Adsorbed layer on the stuffed kagome lattice, with V₁, V₁′, V₂, V₂′, ε_A and ε_B

The infinite stuffed kagome lattice consists of the integer points (x, y), of type A where x and y are both even and B elsewhere, with metric R² = x² + xy + y². Each site has an occupation n = 0 or 1, and H = Σ V nᵢnⱼ, counting each pair once, with couplings labelled by symmetry class. A particle also costs ε_A on type A and ε_B on type B. The particles model adatoms on the top (A) and bridge (B) sites of a close-packed layer, ignoring any lower symmetry of the substrate.

class | R² | example | pairs per site
1 | 1 | (0,0) to (1,0), A–B | 3/2
1′ | 1 | (1,0) to (0,1), B–B | 3/2
2 | 3 | (0,0) to (1,1), A–B | 3/2
2′ | 3 | (−1,0) to (0,1), B–B | 3/2

Bound the least energy per site E₀ at each coverage θ from 0 to 1, for (V₁, V₁′, V₂, V₂′, ε_A, ε_B) = (12, 11, 4, 3, 0, 4), (6, 5, 3, 3, 0, 6), (6, 6, 2, 3, 3, 0), (−20, −9, 9, 21, 0, 18), (−6, 2, 2, 1, 0, 0) and (5, 5, 2, 1, 0, 0).

With spatial averages θ = ⟨n⟩ and P = ⟨nᵢnⱼ⟩, the energy per site is E = (3/2)V₁P₁ + (3/2)V₁′P₁′ + (3/2)V₂P₂ + (3/2)V₂′P₂′ + (1/4)ε_A θ_A + (3/4)ε_B θ_B. An inequality that holds in every state of a small cluster can be averaged over all the cluster's symmetry images. That makes it a linear constraint on these moments in any configuration, periodic or not. Below, a, b, c, … are the values on a cluster's sites, in order, and brackets give the classes of their pairs. Coexisting domains of two structures attain the chord between their points (θ, E). Kanamori's method proves a chord to be E₀ by writing E minus the chord as a sum of nonnegative terms. Overall θ = (θ_A + 3θ_B)/4.

For (12, 11, 4, 3, 0, 4), E = 3θ_B + 18P₁ + (33/2)P₁′ + 6P₂ + (9/2)P₂′. A search of periodic cells suggests these structures, with moments (θ_A, θ_B, P₁, P₁′, P₂, P₂′):
I: the empty lattice; (0, 0, 0, 0, 0, 0); θ = 0, E = 0
II: particles on type A and vacancies on type B; (1, 0, 0, 0, 0, 0); θ = 1/4, E = 0
III: particles only where x ≡ 1 mod 2 (4-site cell); (0, 2/3, 0, 1/3, 0, 1/3); θ = 1/2, E = 9
IV: vacancies on type A and particles on type B; (0, 1, 0, 1, 0, 1); θ = 3/4, E = 24
V: the full lattice; (1, 1, 1, 1, 1, 1); θ = 1, E = 48

Chord I–II is exact, as E = 3θ_B + 18P₁ + (33/2)P₁′ + 6P₂ + (9/2)P₂′ ≥ 0.
On the equilateral triangle a (2,0), b (0,1), c (1,2) [types ABB; ab, ac in class 2; bc in 2′], the integer N = a+b+c has ⟨N⟩ = θ_A + 2θ_B and ⟨N²⟩ = θ_A + 2θ_B + 4P₂ + 2P₂′, so (N−1)(N−2) ≥ 0 gives L₁ = 1 − θ_A − 2θ_B + 2P₂ + P₂′ ≥ 0.
On the triangle a (0,0), b (1,0), c (1,1) [types ABB; ab in 1; bc in 1′; ac in 2], (a+b+c−1)(a+b+c−2) ≥ 0 gives L₂ = 1 − θ_A − 2θ_B + P₁ + P₁′ + P₂ ≥ 0.
On the rhombus a (0,0), b (1,0), c (0,1), d (1,1) [types ABBB; ab, ac in 1; bc, bd, cd in 1′; ad in 2], N = a+b+c+d has ⟨N⟩ = θ_A + 3θ_B and ⟨N²⟩ = θ_A + 3θ_B + 4P₁ + 6P₁′ + 2P₂, so (N−1)(N−2) ≥ 0 gives L₃ = 1 − θ_A − 3θ_B + 2P₁ + 3P₁′ + P₂ ≥ 0.
On the rhombus a (0,0), b (1,0), c (−1,1), d (0,1) [types ABBB; ab, ac, ad in 1; bd, cd in 1′; bc in 2′], N = a+b+c+d has ⟨N⟩ = θ_A + 3θ_B and ⟨N²⟩ = θ_A + 3θ_B + 6P₁ + 4P₁′ + 2P₂′, so (N−1)(N−2) ≥ 0 gives L₄ = 1 − θ_A − 3θ_B + 3P₁ + 2P₁′ + P₂′ ≥ 0.
Chord II–III is exact, as E − (36θ − 9) = (3/4)L₁ + (9/4)L₂ + (9/4)L₃ + (15/4)L₄ ≥ 0.
On the sites of L₃, N = a+b+c+d has ⟨N⟩ = θ_A + 3θ_B and ⟨N²⟩ = θ_A + 3θ_B + 4P₁ + 6P₁′ + 2P₂, so (N−2)(N−3) ≥ 0 gives L₅ = 3 − 2θ_A − 6θ_B + 2P₁ + 3P₁′ + P₂ ≥ 0.
On the sites of L₄, N = a+b+c+d has ⟨N⟩ = θ_A + 3θ_B and ⟨N²⟩ = θ_A + 3θ_B + 6P₁ + 4P₁′ + 2P₂′, so (N−2)(N−3) ≥ 0 gives L₆ = 3 − 2θ_A − 6θ_B + 3P₁ + 2P₁′ + P₂′ ≥ 0.
Chord III–IV is exact, as E − (60θ − 21) = (3/4)L₁ + (9/4)L₂ + (9/4)L₅ + (15/4)L₆ ≥ 0.
On (0,0), (1,1) [types AB; in class 2], L₇ = ⟨(1−a)(1−b)⟩ = 1 − θ_A − θ_B + P₂ ≥ 0.
On (0,0), (1,0) [types AB; in class 1], L₈ = ⟨(1−a)(1−b)⟩ = 1 − θ_A − θ_B + P₁ ≥ 0.
On (−1,0), (0,1) [types BB; in class 2′], L₉ = ⟨(1−a)(1−b)⟩ = 1 − 2θ_B + P₂′ ≥ 0.
On (1,0), (0,1) [types BB; in class 1′], L₁₀ = ⟨(1−a)(1−b)⟩ = 1 − 2θ_B + P₁′ ≥ 0.
Chord IV–V is exact, as E − (96θ − 48) = 6L₇ + 18L₈ + (9/2)L₉ + (33/2)L₁₀ + 3(1 − θ_B) ≥ 0.

So at chemical potential μ the ground state has θ = 1/4 for 0 < μ < 36, θ = 1/2 for 36 < μ < 60 and θ = 3/4 for 60 < μ < 96. A linear program at fixed θ also bounds E₀, starting from the range that the one-site moments leave each term alone (Fréchet's inequalities). The table gives its bound at the θ of II, III and IV as larger clusters are admitted, and the worst gap there, relative to the 15/4 by which III beats a random arrangement with the same θ, which has E = 51/4.

θ | 1/4 | 1/2 | 3/4 | gap
each term alone (Fréchet) | 0 | 3/2 | 24 | 200%
plus L on ≤ 3 sites | 0 | 9/2 | 24 | 120%
plus L on ≤ 4 sites | 0 | 9 | 24 | 0

For (6, 5, 3, 3, 0, 6), E = (9/2)θ_B + 9P₁ + (15/2)P₁′ + (9/2)P₂ + (9/2)P₂′. The candidates are:
I: θ = 0, E = 0
II: θ = 1/4, E = 0
VI: particles only where x ≡ 0 mod 2 (4-site cell); (1, 1/3, 1/3, 0, 1/3, 0); θ = 1/2, E = 6
VII: vacancies only at (0,1), with periods (2,0), (0,2) (4-site cell); (1, 2/3, 2/3, 1/3, 2/3, 1/3); θ = 3/4, E = 16
V: θ = 1, E = 30

Chord I–II is exact, as E = (9/2)θ_B + 9P₁ + (15/2)P₁′ + (9/2)P₂ + (9/2)P₂′ ≥ 0.
Chord II–VI is exact, as E − (24θ − 6) = 2L₁ + (1/2)L₂ + (5/2)L₄ + L₈ + 2P₁′ ≥ 0.
On (1,−1), (−1,0), (0,1) [types BBB; all pairs in class 2′], (a+b+c−1)(a+b+c−2) ≥ 0 gives L₁₁ = 1 − 3θ_B + 3P₂′ ≥ 0.
On the centred triangle a (2,−1), b (0,0), c (1,0), d (1,1) [types BABB; bc in 1; ac, cd in 1′; ab, bd in 2; ad in 2′], N = a+b+c+d has ⟨N⟩ = θ_A + 3θ_B and ⟨N²⟩ = θ_A + 3θ_B + 2P₁ + 4P₁′ + 4P₂ + 2P₂′, so (N−2)(N−3) ≥ 0 gives L₁₂ = 3 − 2θ_A − 6θ_B + P₁ + 2P₁′ + 2P₂ + P₂′ ≥ 0.
Chord VI–VII is exact, as E − (40θ − 14) = (1/2)L₅ + (5/2)L₆ + 3L₇ + (1/2)L₁₁ + (1/2)L₁₂ ≥ 0.
Chord VII–V is exact, as E − (56θ − 26) = (9/2)L₇ + 9L₈ + (9/2)L₉ + (15/2)L₁₀ + (1/2)(1 − θ_A) ≥ 0.
So θ = 1/4 for 0 < μ < 24, θ = 1/2 for 24 < μ < 40 and θ = 3/4 for 40 < μ < 56.

For (6, 6, 2, 3, 3, 0), E = (3/4)θ_A + 9P₁ + 9P₁′ + 3P₂ + (9/2)P₂′. The candidates are:
I: θ = 0, E = 0
VIII: particles only at (1,0), with periods (2,0), (0,2) (4-site cell); (0, 1/3, 0, 0, 0, 0); θ = 1/4, E = 0
III: θ = 1/2, E = 9/2
VII: θ = 3/4, E = 53/4
V: θ = 1, E = 105/4

Chord I–VIII is exact, as E = (3/4)θ_A + 9P₁ + 9P₁′ + 3P₂ + (9/2)P₂′ ≥ 0.
On the sites of L₁₂, N = a+b+c+d has ⟨N⟩ = θ_A + 3θ_B and ⟨N²⟩ = θ_A + 3θ_B + 2P₁ + 4P₁′ + 4P₂ + 2P₂′, so (N−1)(N−2) ≥ 0 gives L₁₃ = 1 − θ_A − 3θ_B + P₁ + 2P₁′ + 2P₂ + P₂′ ≥ 0.
Chord VIII–III is exact, as E − (18θ − 9/2) = (3/2)L₃ + (15/8)L₄ + (3/4)L₁₁ + (3/8)L₁₃ + (3/4)P₂ ≥ 0.
Chord III–VII is exact, as E − (35θ − 13) = L₅ + 2L₆ + (3/4)L₉ + (1/4)L₁₁ + L₁₂ ≥ 0.
Chord VII–V is exact, as E − (52θ − 103/4) = 3L₇ + 9L₈ + (9/2)L₉ + 9L₁₀ + (1/4)(1 − θ_A) ≥ 0.
So θ = 1/4 for 0 < μ < 18, θ = 1/2 for 18 < μ < 35 and θ = 3/4 for 35 < μ < 52. At θ = 1/2 the linear program's bound, with Fréchet's inequalities always kept, drops from 9/2 to 35/8 without L₁₁. No other single L matters there.

For (−20, −9, 9, 21, 0, 18), E = (27/2)θ_B − 30P₁ − (27/2)P₁′ + (27/2)P₂ + (63/2)P₂′. The candidates are:
I: θ = 0, E = 0
IX: particles only at (0,0), (1,0), (2,0), (0,1), (1,1), (0,2), with periods (4,0), (0,4) (16-site 2×2 cell); (3/4, 1/4, 1/4, 1/8, 1/8, 0); θ = 3/8, E = −33/8
X: particles only at (0,0), (0,1), (1,1), (0,2), with periods (2,0), (−2,4) (8-site cell); (1, 1/3, 1/3, 1/6, 1/3, 0); θ = 1/2, E = −13/4
XI: vacancies only where y ≡ 1 mod 4 (8-site cell); (1, 2/3, 2/3, 1/2, 2/3, 1/3); θ = 3/4, E = 7/4
V: θ = 1, E = 15

On the sites of L₈, L₁₄ = ⟨b(1−a)⟩ = θ_B − P₁ ≥ 0.
On the sites of L₂, (a−b+c)(a−b+c−1) ≥ 0 gives L₁₅ = θ_B − P₁ − P₁′ + P₂ ≥ 0.
On the centred triangle a (1,−1), b (−1,0), c (0,0), d (0,1) [types BBAB; ac, bc, cd in 1; ab, ad, bd in 2′], N = a+b−c+d has ⟨N⟩ = −θ_A + 3θ_B and ⟨N²⟩ = θ_A + 3θ_B − 6P₁ + 6P₂′, so N(N−1) ≥ 0 gives L₁₆ = θ_A − 3P₁ + 3P₂′ ≥ 0.
Chord I–IX is exact, as E + 11θ = (33/4)L₁₄ + (27/2)L₁₅ + (11/4)L₁₆ + (93/4)P₂′ ≥ 0.
On the sites of L₁₂, N = a+b−c+d has ⟨N⟩ = θ_A + θ_B and ⟨N²⟩ = θ_A + 3θ_B − 2P₁ − 4P₁′ + 4P₂ + 2P₂′, so (N−1)(N−2) ≥ 0 gives L₁₇ = 1 − θ_A − P₁ − 2P₁′ + 2P₂ + P₂′ ≥ 0.
Chord IX–X is exact, as E − (7θ − 27/4) = (33/4)L₁₄ + 5L₁₆ + (27/4)L₁₇ + (39/4)P₂′ ≥ 0.
Chord X–XI is exact, as E − (20θ − 53/4) = (1/2)L₁₁ + (31/4)L₁₆ + (27/4)L₁₇ + 6(1 − θ_A) ≥ 0.
Chord XI–V is exact, as E − (53θ − 38) = (99/4)L₉ + (93/4)L₁₄ + (27/4)L₁₇ + (13/2)(1 − θ_A) ≥ 0.
So θ = 3/8 for −11 < μ < 7, θ = 1/2 for 7 < μ < 20 and θ = 3/4 for 20 < μ < 53. At θ = 1/2 the linear program's bound drops from −13/4 to −23/6 without L₁₆ and −11/2 without L₁₇. No other single L matters there.

For (−6, 2, 2, 1, 0, 0), E = −9P₁ + 3P₁′ + 3P₂ + (3/2)P₂′. The candidates are:
I: θ = 0, E = 0
XII: particles only at (0,0), (0,1), (3,1), (0,2), (1,2), with periods (2,2), (−2,4) (12-site √3×√3 cell); (2/3, 1/3, 1/3, 0, 0, 1/3); θ = 5/12, E = −5/2
XIII: vacancies only at (0,0), (1,0), (3,0), (0,1), (3,1), (0,3), (1,3), with periods (4,0), (0,4) (16-site 2×2 cell); (3/4, 1/2, 1/2, 1/4, 1/4, 1/4); θ = 9/16, E = −21/8
VII: θ = 3/4, E = −5/2
V: θ = 1, E = −3/2

On the sites of L₄, N = b+c+d−a has ⟨N⟩ = −θ_A + 3θ_B and ⟨N²⟩ = θ_A + 3θ_B − 6P₁ + 4P₁′ + 2P₂′, so N(N−1) ≥ 0 gives L₁₈ = θ_A − 3P₁ + 2P₁′ + P₂′ ≥ 0.
Chord I–XII is exact, as E + 6θ = (9/2)L₁₄ + (3/2)L₁₈ + 3P₂ ≥ 0.
On (0,0), (1,0), (0,1) [types ABB; ab, ac in 1; bc in 1′], (b+c−a)(b+c−a−1) ≥ 0 gives L₁₉ = θ_A − 2P₁ + P₁′ ≥ 0.
Chord XII–XIII is exact, as E − (−(6/7)θ − 15/7) = (6/7)L₁ + (9/7)L₇ + (51/14)L₁₄ + (9/14)L₁₈ + (12/7)L₁₉ ≥ 0.
Chord XIII–VII is exact, as E − ((2/3)θ − 3) = 3L₇ + (5/2)L₁₄ + (1/3)L₁₆ + (1/2)L₁₈ + 2L₁₉ ≥ 0.
Chord VII–V is exact, as E − (4θ − 11/2) = 3L₇ + (3/2)L₉ + 3L₁₄ + 3L₁₉ + (1 − θ_A) ≥ 0.
So θ = 5/12 for −6 < μ < −6/7, θ = 9/16 for −6/7 < μ < 2/3 and θ = 3/4 for 2/3 < μ < 4.

For (5, 5, 2, 1, 0, 0), E = (15/2)P₁ + (15/2)P₁′ + 3P₂ + (3/2)P₂′. The candidates are:
I: θ = 0, E = 0
VIII: θ = 1/4, E = 0
III: θ = 1/2, E = 3
IV: θ = 3/4, E = 9
V: θ = 1, E = 39/2

Chord I–VIII is exact, as E = (15/2)P₁ + (15/2)P₁′ + 3P₂ + (3/2)P₂′ ≥ 0.
Chord VIII–III is exact, as E − (12θ − 3) = (3/2)L₃ + (3/2)L₄ + (3/2)P₂ ≥ 0.
Chord III–IV is exact, as E − (24θ − 9) = (1/2)L₁ + 2L₅ + (3/4)L₆ + (1/4)L₉ + (5/4)P₁ ≥ 0.
Chord IV–V is exact, as E − (42θ − 45/2) = 3L₇ + (15/2)L₈ + (3/2)L₉ + (15/2)L₁₀ + 3(1 − θ_B) ≥ 0.
So θ = 1/4 for 0 < μ < 12, θ = 1/2 for 12 < μ < 24 and θ = 3/4 for 24 < μ < 42.

The searches whose results were kept took 0.5 s.